Ground-state bootstrap of a double well coupled to two harmonic modes

On the whole of ℝ³, with ħ = 1, H = ½(p_x² + p_y² + p_z²) + V and
  V = 0.5(x² − 3)² + 0.5y² + x²y² + 3(z − x/2)².
Bound the ground energy E₀ on both sides.

Bounds, including derived ones, are rounded outwards (lower ones down, upper ones up). Widths, growth factors and percentages come from the printed numbers, and keep two significant digits.

Expanded, V = 0.5x⁴ + x²y² − 2.25x² − 3xz + 0.5y² + 3z² + 4.5. The ground state is invariant under y → −y and (x, z) → (−x, −z). The partial derivatives of V are
  V_x = 2x³ + 2xy² − 4.5x − 3z
  V_y = 2x²y + y
  V_z = −3x + 6z
Stationarity, ⟨[H, O]⟩ = 0, gives
  O = xp_x: ⟨p_x²⟩ = 2⟨x⁴⟩ + 2⟨x²y²⟩ − 4.5⟨x²⟩ − 3⟨xz⟩
  O = yp_y: ⟨p_y²⟩ = 2⟨x²y²⟩ + ⟨y²⟩
  O = zp_z: ⟨p_z²⟩ = −3⟨xz⟩ + 6⟨z²⟩
  O = xp_z − zp_x: −2⟨x³z⟩ − 2⟨xy²z⟩ − 3⟨x²⟩ + 10.5⟨xz⟩ + 3⟨z²⟩ = 0
So E₀ = ⟨ε⟩, with ε = 1.5x⁴ + 3x²y² − 4.5x² − 6xz + y² + 6z² + 4.5.

Every state has ⟨O†O⟩ ≥ 0, and the ground state also has ⟨O†[H, O]⟩ ≥ 0, as O cannot lower its energy. For O = ∂_x + W, with a polynomial W, these are ⟨P⟩ ≥ 0 and ⟨N⟩ ≥ 0, where
  P = xV_x + W² − W_x, N = ½V_xx − 2WV_x + 0.5|∇W|², and likewise in the other variables.

From below:
  O = ∂_x + 0.7x − z: P₁ = 2x⁴ + 2x²y² − 4.01x² − 4.4xz + z² − 0.7
  O = ∂_y + y: P₂ = 2x²y² + 2y² − 1
  O = ∂_z − x + 2.2z: P₃ = x² − 7.4xz + 10.84z² − 2.2
  ε − 0.5P₁ − 0.5P₂ − 0.5P₃ = 0.5x⁴ + x²y² − 2.995x² − 0.1xz + 0.08z² + 6.45
This equals 1.8 + x²y² + Σ vᵀGv, where the positive pivots of G's Gaussian elimination show that it is a sum of squares:
  v = (x², 1), G = [0.5, −1.515; −1.515, 4.65], pivots ≈ 0.50, 0.060
  v = (z, x), G = [0.08, −0.05; −0.05, 0.035], pivots ≈ 0.080, 0.0038
Hence E₀ ≥ 1.8.

From above:
  O = ∂_x + 1.4x − z − 0.17x³ + xy²: P₄ = 0.0289x⁶ − 0.34x⁴y² + x²y⁴ + 1.524x⁴ + 0.34x³z + 4.8x²y² − 2xy²z − 2.03x² − 5.8xz − y² + z² − 1.4
  O = ∂_x + 1.3x − 0.41z + 0.06x³ + 0.08xy²: N₅ = −0.24x⁶ − 0.56x⁴y² − 0.32x²y⁴ − 4.6438x⁴ + 2x³z − 4.4528x²y² + 2.12xy²z + 0.0032y⁴ + 14.934x² + 4.11xz + 1.104y² − 2.46z² − 1.32095
  O = ∂_y + 0.58y + 1.2x²y: P₆ = 1.44x⁴y² + 3.392x²y² − 1.2x² + 1.3364y² − 0.58
  O = ∂_y + 1.7y + 0.01x²y + 0.01y³: N₇ = −0.04x⁴y² − 0.04x²y⁴ + 0.00005x⁴ − 6.8195x²y² − 0.01955y⁴ + 1.017x² − 3.349y² + 1.945
  O = ∂_z + 0.23x + 2.4z − 0.42x³ − 0.05xy²: P₈ = 0.1764x⁶ + 0.042x⁴y² + 0.0025x²y⁴ − 0.1932x⁴ − 2.016x³z − 0.023x²y² − 0.24xy²z + 0.0529x² − 1.896xz + 11.76z² − 2.4
  O = ∂_z − 0.62x + 2.4z + 0.04x³ + 0.16xy²: N₉ = 0.2472x⁴ − 0.48x³z + 1.0304x²y² − 1.92xy²z + 0.0128y⁴ − 3.7944x² + 21.84xz − 0.0992y² − 28.8z² + 6.0722
  −ε − 0.1P₄ − 0.3N₅ − 0.1P₆ − 0.4N₇ − 0.2P₈ − 0.3N₉ = 0.03383x⁶ + 0.0656x⁴y² + 0.0115x²y⁴ − 0.2948x⁴ − 0.0868x³z − 0.06008x²y² + 0.188xy²z + 0.00302y⁴ + 1.06374x² − 0.8258xz + 0.00452y² + 0.926z² − 6.025375
This equals −6.1 + 0.08x⁴y² + Σ vᵀGv:
  v = (y², 1), G = [0.00302, 0.00226; 0.00226, 0.074625], pivots ≈ 0.0030, 0.073
  v = (xy², x³, z, x), G = [0.0115, −0.0072, 0.094, −0.03004; −0.0072, 0.03383, −0.0434, −0.1474; 0.094, −0.0434, 0.926, −0.4129; −0.03004, −0.1474, −0.4129, 1.06374], pivots ≈ 0.012, 0.029, 0.15, 5.9×10⁻⁴
Hence E₀ ≤ 6.1.

Give weight 1 to x and y and weight 2 to z and each momentum. Both conditions, for all O up to a total weight, and stationarity, for products of two such O, form a semidefinite program in the moments. Its least and greatest ⟨H⟩ bound E₀, and its duals are checked exactly. The width between the bounds is relative to the zero-point energy, E₀ − min V ≈ 4.14.

constraints | free moments | lower | upper | width | seconds
⟨V⟩ with position moments only | 7 | 0 | none | — | 0.05
weight 2, without ⟨O†[H, O]⟩ ≥ 0 | 7 | 1.90 | none | — | 0.08
weight 2 (10 operators) | 7 | 1.90 | 5.72 | 0.92 | 0.1
weight 3 (22 operators) | 21 | 3.94 | 5.37 | 0.35 | 0.2
weight 4 (49 operators) | 39 | 4.1348 | 4.185 | 0.012 | 0.6
weight 5 (91 operators) | 84 | 4.13853 | 4.151 | 0.0030 | 4
weight 6 (168 operators) | 134 | 4.1388908 | 4.138968 | 1.9×10⁻⁵ | 34
weight 7 (280 operators) | 243 | 4.13889208 | 4.13889224 | 3.9×10⁻⁸ | 320

Trial states give E₀ ≤ 4.227 (Hartree product) and E₀ ≤ 4.1388940 (34 oscillator states a variable). The bootstrap's upper bound passes the first at weight 4.

With constraints left out at weight 5, each bound's distance from the opposite end of the best interval, [4.13889208, 4.13889224], grows by the factor in brackets:

restriction | lower | upper
no product of two momenta | 4.1349 (×11) | 4.28 (×12)
no O above weight 2 mixes variables | 4.057 (×230) | 4.46 (×27)
no O of weight 5 acts on x | 4.1349 (×11) | 4.181 (×3.5)
no O of weight 5 acts on y | 4.13818 (×2.0) | 4.158 (×1.6)
no O of weight 5 acts on z | 4.1374 (×4.1) | 4.155 (×1.3)

The same constraints bound other means. The further columns are uncertified.

mean of | certified at weight 5 | a loose optimum at weight 2, without ⟨O†[H, O]⟩ ≥ 0 | Hartree product state
x² | [2.411, 2.449] | 3.01 | 2.48
y² | [0.2144, 0.2168] | 0.50 | 0.20
z² | [0.774, 0.788] | 0.89 | 0.78
x²y² | [0.4820, 0.4878] | 0 within 10⁻⁴ | 0.51
y²z² | [0.1604, 0.1625] | not fixed | 0.16
xz | [1.154, 1.178] | 1.42 | 1.16
x⁴ | [7.40, 7.56] | 9.07 | 7.62
p_x² | [1.461, 1.535] | 0.33 | 1.60

The covariance of x² and y² is in [−0.049, −0.029], so they are anticorrelated. A Gaussian with variances 0.15, 0.2 and 0.2, centred at (1.5, 0, 0.76), gives E₀ ≤ 4.254, above the best upper bound by 2.8% of the zero-point energy. The harmonic approximation min V + ½Σω, with min V ≈ 0 and ω ≈ 2.22, 2.65, 3.81, gives 4.34, which is provably too high.